Li₃Be¹²⁺ as a trapezoid: a lower bound from the local energy of a combination of Slater functions

An electron moves around these fixed nuclei, with positions (x, y, z) in bohr:
  1: charge 4 at (−0.091, 0.104, 0)
  2: charge 3 at (−0.091, −0.176, 0)
  3: charge 3 at (0.153, 0.244, 0)
  4: charge 3 at (0.153, −0.316, 0)
E is the ground-state energy. In atomic units, without the constant repulsion between the nuclei, H = −∇²/2 + V, where V is the sum over the nuclei of −(charge)/(distance from the nucleus). Write Δ for ∇².
A variational calculation with many Gaussians gives E ≈ −34.80 (computed). The task is to prove a lower bound without a basis set.

Terms that are alike share a coefficient, and are written as sums:
  Σ is over all the nuclei
  Σ_A is over nucleus 1
  Σ_B is over nucleus 2
  Σ_D is over nucleus 4
  Σ_K is over the pair (1, 2), 0.28 apart
  Σ_L is over the pair (1, 3), 0.28 apart
  Σ_M is over the pair (2, 4), 0.28 apart
  Σ_N is over the pair (3, 4), 0.56 apart
Inside a sum, a is the electron's distance from the first nucleus and b from the second. So |∇a| = 1 and Δa = 2/a, and c = ∇a·∇b is the cosine of the angle between the directions to the two nuclei. Also r² = x² + y² + z².

For a positive function P, which may have cusps but no kink across a surface, the local energy of φ = P is
  W = Hφ/φ = V − ΔP/(2P).
For any state ψ, integration by parts gives ⟨ψ|H − W|ψ⟩ = ∫|∇ψ − ψ∇φ/φ|²/2 ≥ 0, so E ≥ inf W (Barta's inequality). If P is a linear combination of fixed functions, W ≥ a given bound is one linear constraint on the coefficients for each point, so the best bound comes from linear programs, and needs no integrals. Only a few constraints are active. Adding a multiple of f to P changes W at the rate ((V − W)f − Δf/2)/P. The sum of these rates, weighted by the active constraints' Lagrange multipliers, is the rate at which the best bound starts to change, so it gives the coefficient's sign. The exception is an f that outgrows P far away, as a negative coefficient would then make P negative. Limits are for ε → 0⁺. Where W diverges, the constraint is that its leading coefficient is not negative, and the rates are those of that coefficient. The rates use the printed coefficients. Multipliers and optimized values are only computed. The multipliers add up to 1, apart from those where W diverges, and negligible ones are left out. “Proved” means that P > 0 and W ≥ the bound were verified for all configurations by interval arithmetic on boxes, with 1/r as a coordinate far away, and with each pole bounded through its coefficient. Proved bounds are rounded down, and the gaps and their percentages come from the bounds and E as printed.

Far away, W tends to −k²/2 if P falls off as exp(−kr), so the bound can only approach E if k ≤ √(−2E) ≈ 8.34. Start with equal orbitals on all the nuclei, P = Σ(exp(−7.2a)). At a nucleus, W has a pole with coefficient 7.2/P minus the charge. For one nucleus of each kind:
  nucleus 1: P ≈ 1.295, coefficient 1.560
  nucleus 2: P ≈ 1.295, coefficient 2.560
  nucleus 3: P ≈ 1.180, coefficient 3.102
  nucleus 4: P ≈ 1.180, coefficient 3.102
No pole is negative, and E ≥ −49.3 is proved, which leaves a gap of 15 to the computed E. W is lowest at (0.04, −0.01, 0), 0.17 from nucleus 1, which is constraint (1).

Each new term comes from a scan of simple ones, with exponents and constants sized from the variational calculation. Every candidate in turn is added, with all the coefficients roughly optimized, and is set aside if that fails or makes them very large. One of the rest is picked by how close its bound comes to the computed E, with a penalty for a long formula. The other candidates shown are sampled afterwards, favouring those that gain, but leaving out any that beat it or nearly tie. Pairs of the candidates shown are tried too, though some may be skipped. A pair is kept only if it looks clearly better than those tried that include the term picked and have no tiny coefficient. These tries are reported only when they are adopted.

Round 1. About 160 candidates are tried for a term βf, including these:
  f = Σ_K(exp(−5.76a − 1.44b)), Δf = Σ_K((−11.52/a − 2.88/b + 2.0736(17 + 8c)) exp(−5.76a − 1.44b)).
  f = x exp(−10√(0.2 + r²)), Δf = (100r²x/(0.2 + r²) + 10r²x/((0.2 + r²)√(0.2 + r²)) − 50x/√(0.2 + r²)) exp(−10√(0.2 + r²)).
  f = Σ_A(a² exp(−7.2a)), Δf = Σ_A((6 − 43.2a + 51.84a²) exp(−7.2a)). It outgrows P far away, so β ≥ 0.
  f = exp(−10√(0.05 + r²)), Δf = (100r²/(0.05 + r²) + 10r²/((0.05 + r²)√(0.05 + r²)) − 30/√(0.05 + r²)) exp(−10√(0.05 + r²)).
  f = Σ_M(exp(−7.2a − 3.6b)), Δf = Σ_M((−14.4/a − 7.2/b + 12.96(5 + 4c)) exp(−7.2a − 3.6b)).
With all the coefficients optimized again:
  f | rate at (1) | best β | bound
  Σ_K(exp(−5.76a − 1.44b)) | 5.5 | 2.6 | −45.6
  x exp(−10√(0.2 + r²)) | 0.029 | 26 | −49.0
  Σ_A(a² exp(−7.2a)) | −0.11 | no gain (meaning under about 1% of what is left to gain)
  exp(−10√(0.05 + r²)) | 7.8 | 5.2 | −41.7
  Σ_M(exp(−7.2a − 3.6b)) | −0.81 | −0.59 | −48.9
Keep exp(−10√(0.05 + r²)), so that P = Σ(exp(−7.2a)) + β exp(−10√(0.05 + r²)).
With β = 5, E ≥ −41.8 is proved, which leaves a gap of 7.0.
At the optimum, the active constraint is:
  (1) (0, 0.19, 0), 0.13 from nucleus 1: multiplier 1

Round 2. About 160 candidates are tried for a term γf, including these:
  f = Σ_N((b² − a²) exp(−10b)), Δf = Σ_N((20a²/b − 60b − 100a² + 40ac + 100b²) exp(−10b)).
  f = Σ_L((b² − a²) exp(−10b)), Δf = Σ_L((20a²/b − 60b − 100a² + 40ac + 100b²) exp(−10b)).
  f = Σ_L(exp(−7.2a − 3.6b)), Δf = Σ_L((−14.4/a − 7.2/b + 12.96(5 + 4c)) exp(−7.2a − 3.6b)).
  f = Σ_D(a³ exp(−7.2a)), Δf = Σ_D((12a − 57.6a² + 51.84a³) exp(−7.2a)). It outgrows P far away, so γ ≥ 0.
  f = Σ_K(exp(−3.6a − 3.6b)), Δf = Σ_K((−7.2/a − 7.2/b + 25.92(1 + c)) exp(−3.6a − 3.6b)).
  f = Σ_M((b² − a²) exp(−10b)), Δf = Σ_M((20a²/b − 60b − 100a² + 40ac + 100b²) exp(−10b)).
  f = y² exp(−10√(0.05 + r²)), Δf = (2 + 100r²y²/(0.05 + r²) + 10r²y²/((0.05 + r²)√(0.05 + r²)) − 70y²/√(0.05 + r²)) exp(−10√(0.05 + r²)).
With all the coefficients optimized again:
  f | rate at (1) | best γ | bound
  Σ_N((b² − a²) exp(−10b)) | −0.013 | no gain
  Σ_L((b² − a²) exp(−10b)) | 1.0 | 1.2 | −40.7
  Σ_L(exp(−7.2a − 3.6b)) | 10 | 0.098 | −40.7
  Σ_D(a³ exp(−7.2a)) | −0.047 | no gain
  Σ_K(exp(−3.6a − 3.6b)) | −1.2 | −0.38 | −41.2
  Σ_M((b² − a²) exp(−10b)) | −0.015 | no gain
  y² exp(−10√(0.05 + r²)) | 0.074 | 17 | −40.6
Some of their pairs, including the one that looked best, as γf + δg:
  f | g | best γ, δ | bound
  Σ_L((b² − a²) exp(−10b)) | Σ_L(exp(−7.2a − 3.6b)) | 3.6, −0.13 | −40.6
  Σ_L(exp(−7.2a − 3.6b)) | y² exp(−10√(0.05 + r²)) | 0.096, 8.7 | −40.2
  Σ_L((b² − a²) exp(−10b)) | y² exp(−10√(0.05 + r²)) | 3.5, 11 | −39.9
  Σ_N((b² − a²) exp(−10b)) | Σ_L((b² − a²) exp(−10b)) | 1.3, 3.3 | −39.2
Keep Σ_N((b² − a²) exp(−10b)) and Σ_L((b² − a²) exp(−10b)), so that P = Σ(exp(−7.2a)) + β exp(−10√(0.05 + r²)) + γ Σ_N((b² − a²) exp(−10b)) + δ Σ_L((b² − a²) exp(−10b)).
With δ = 3.3, γ = 1 and β = 4.6, E ≥ −39.2 is proved, which leaves a gap of 4.4.

Round 3. So far k = 7.2. Try other values in P = Σ(exp(−ka)) + β exp(−10√(0.05 + r²)) + γ Σ_N((b² − a²) exp(−10b)) + δ Σ_L((b² − a²) exp(−10b)), optimizing the coefficients for each:
  k = 6: −47.6
  k = 6.6: −42.1
  k = 7.2: −39.2
  k = 7.8: −40.8
  k = 8.3: −42.9
So k stays at 7.2.

So far, P = Σ(exp(−7.2a)) + 4.6 exp(−10√(0.05 + r²)) + Σ_N((b² − a²) exp(−10b)) + 3.3 Σ_L((b² − a²) exp(−10b))
gives E ≥ −39.2. The gap is 13% of the binding energy, −E.

The search went further. Those steps are left out, as each gained little or was not proved, but they did lead to a better bound. The best one proved is E ≥ −38.5, which leaves a gap of 3.7, and comes from
  P = Σ(exp(−7.2a)) + 3 exp(−10√(0.05 + r²)) + 1.3 Σ_N((b² − a²) exp(−10b)) + 3.3 Σ_L((b² − a²) exp(−10b)) + 0.2 Σ_K(exp(−5.76a − 1.44b)) − 0.06 Σ_B(exp(−7.2a)/(0.2 + a)).